Bounds on ground-state correlations in the extended Hubbard model of poly(1,3-cyclobutadienylene methine)

An infinite chain of C5H3 units is modelled by one π orbital on each of the sites A, B, C, D, E (carbon). Each cell's bonds, with the far end's cell offset in brackets, are of two types:
  α: A–B, A–D, B–C, C–D, with t = 2.4
  β: C–E, E–A(1), with t = 2.2
Coordination numbers are 3 for A and C, and 2 for B, D and E.

  H = Σ_bonds [−t T_ij + V q_i q_j] + Σ_sites (U/2) q_i²,

with T_ij = Σ_σ (c†_iσ c_jσ + h.c.) and q_i = n_i − 1. Here V = 4 and U = 10. Energies are in eV. There is n = 1 electron per site, and e is the ground-state energy per site. What can be proved about ⟨q(C0)²⟩ and ⟨S(B0)·S(C0)⟩, with S_i the spin at i, and about other local means, in any ground state averaged over the translations and point symmetries of H? Sites are named by position, so B1 is site B of cell 1.

Bounds and proved ranges are rounded outwards (lower ends down, upper ends up). Percentages and ratios come from the printed numbers.

Averaging also over spin rotations and the particle–hole symmetry changes none of the means bounded here. The state's expectation values (moments) have the given density, and obey four more kinds of constraint. Minimizing and maximizing a mean over all symmetric moments that do so is a semidefinite program, whose dual certifies the range.

Positivity: ⟨O†O⟩ ≥ 0 for every O on one bond, and for all linear combinations of the following. Operators are taken from windows: those of radius 0 to 5, counted in bonds, around the site E0 hold 1, 3, 7, 9, 11 and 13 sites. The largest supplies c_i; b_i. That of radius 2 supplies S_i; {n_i, n_i²}; c_i c_i; c†_i c_j; c_i c_j; ñ_i c_j; S_i c_j; c†_i c_j c_j; S_i S_j; c†_i c_j c_k. Here a pair i, j is a bond; a triple i, j, k is any three connected sites; ñ_i = n_i − 1; b_iσ = (2n_i,−σ − 1)c_iσ. Adjoints and all spin components are included. Positivity is also imposed for all O on the sites B0 C0 D0 E0. These involve 706 moments and give e ≥ −1.869.

Energy: a ground state lies below every trial state. Uncorrelated sites, filled at random so as to minimize just the on-site terms, have energy 0. A Hartree–Fock state (local spins up to 0.38, a net spin of 0.10 per site) gives e ≤ −1.561. Matrix-product states of bond dimension 16 and 40 give e ≤ −1.701 and −1.709, the last with Sᶻ = 1/2 per cell. So the moments' energy is held below −1.709.

Stationarity: ⟨[H, O]⟩ = 0 for every number-conserving O. A search among O of low degree gave ten independent equations with no new moments, raising the bound to −1.859.

Stability: the state is a ground state of H − μN for some chemical potential μ, so ⟨O†[H − μN, O]⟩ ≥ 0. This is imposed for linear combinations of one-site operators from the window of radius 2. Particle–hole symmetry allows μ = 0, so they may add or remove particles. For Hermitian O it is the sum rule ⟨[O, [H, O]]⟩ ≥ 0:
  O = q(C0) gives 4.8⟨T(B0,C0)⟩ + 2.2⟨T(C0,E0)⟩ ≥ 0.

The table has the proved ranges as constraints are added, and then as some are weakened again.
constraints | ⟨q(C0)²⟩ | ⟨S(B0)·S(C0)⟩ | seconds
single bonds and energy | 0.023 to 0.971 | −0.733 to 0.191 | 0.2
positivity and energy | 0.185 to 0.648 | −0.336 to −0.015 | 10
+ stationarity | 0.247 to 0.594 | −0.316 to −0.034 | 11
+ stability | 0.247 to 0.594 | −0.316 to −0.034 | 12
all four, with the mean-field ceiling −1.561 | 0.214 to 0.660 | −0.356 to 0.011 | 11
no energy ceiling | 0.000 to 0.974 | −0.398 to 0.250 | 10
no energy ceiling and no stability | 0.000 to 1.000 | −0.404 to 0.250 | 10
For ⟨q(C0)²⟩, stationarity narrows the range by 25%. With no ceiling it is 2.8 times as wide. For ⟨S(B0)·S(C0)⟩, stationarity narrows the range by 12%. With no ceiling it is 2.3 times as wide.

With all constraints, and P_ij = c†_i↑ c†_i↓ c_j↓ c_j↑ + h.c., the proved ranges are these, beside uncertified values.
mean | bonds apart | proved range | best trial state | mean field
⟨q(C0)²⟩ | 0 | 0.247 to 0.594 | 0.310 | 0.323
⟨q(E0)²⟩ | 0 | 0.175 to 0.595 | 0.270 | 0.278
⟨q(B0)²⟩ | 0 | 0.115 to 0.585 | 0.199 | 0.210
⟨T(C0,E0)⟩ | 1 | 0.740 to 1.276 | 1.029 | 0.983
⟨T(B0,C0)⟩ | 1 | 0.670 to 0.959 | 0.829 | 0.822
⟨S(B0)·S(C0)⟩ | 1 | −0.316 to −0.034 | −0.221 | −0.177
⟨S(C0)·S(E0)⟩ | 1 | −0.357 to −0.042 | −0.251 | −0.190
⟨S(B0)·S(D0)⟩ | 2 | −0.411 to 0.195 | 0.155 | 0.152
⟨S(C0)·S(A1)⟩ | 2 | −0.278 to 0.207 | 0.067 | 0.090
⟨S(B0)·S(E0)⟩ | 2 | −0.254 to 0.177 | 0.102 | 0.128
⟨q(B0) q(C0)⟩ | 1 | −0.430 to −0.058 | −0.091 | −0.084
⟨q(C0) q(E0)⟩ | 1 | −0.416 to −0.076 | −0.132 | −0.121
⟨q(B0) q(E0)⟩ | 2 | −0.070 to 0.357 | 0.009 | −0.004
⟨q(C0) q(A1)⟩ | 2 | −0.183 to 0.336 | 0.019 | −0.006
⟨P(C0,E0)⟩ | 1 | −0.002 to 0.198 | 0.106 | 0.121
⟨P(B0,C0)⟩ | 1 | −0.029 to 0.194 | 0.078 | 0.084

The sign of the spin correlation is antiferromagnetic for ⟨S(B0)·S(C0)⟩ and ⟨S(C0)·S(E0)⟩, and left open for ⟨S(B0)·S(D0)⟩, ⟨S(C0)·S(A1)⟩ and ⟨S(B0)·S(E0)⟩. The ranges exclude none of the mean-field values. The energy itself is known to 8.8% of the 1.709 gained over the uncorrelated sites: −1.859 ≤ e ≤ −1.709 eV.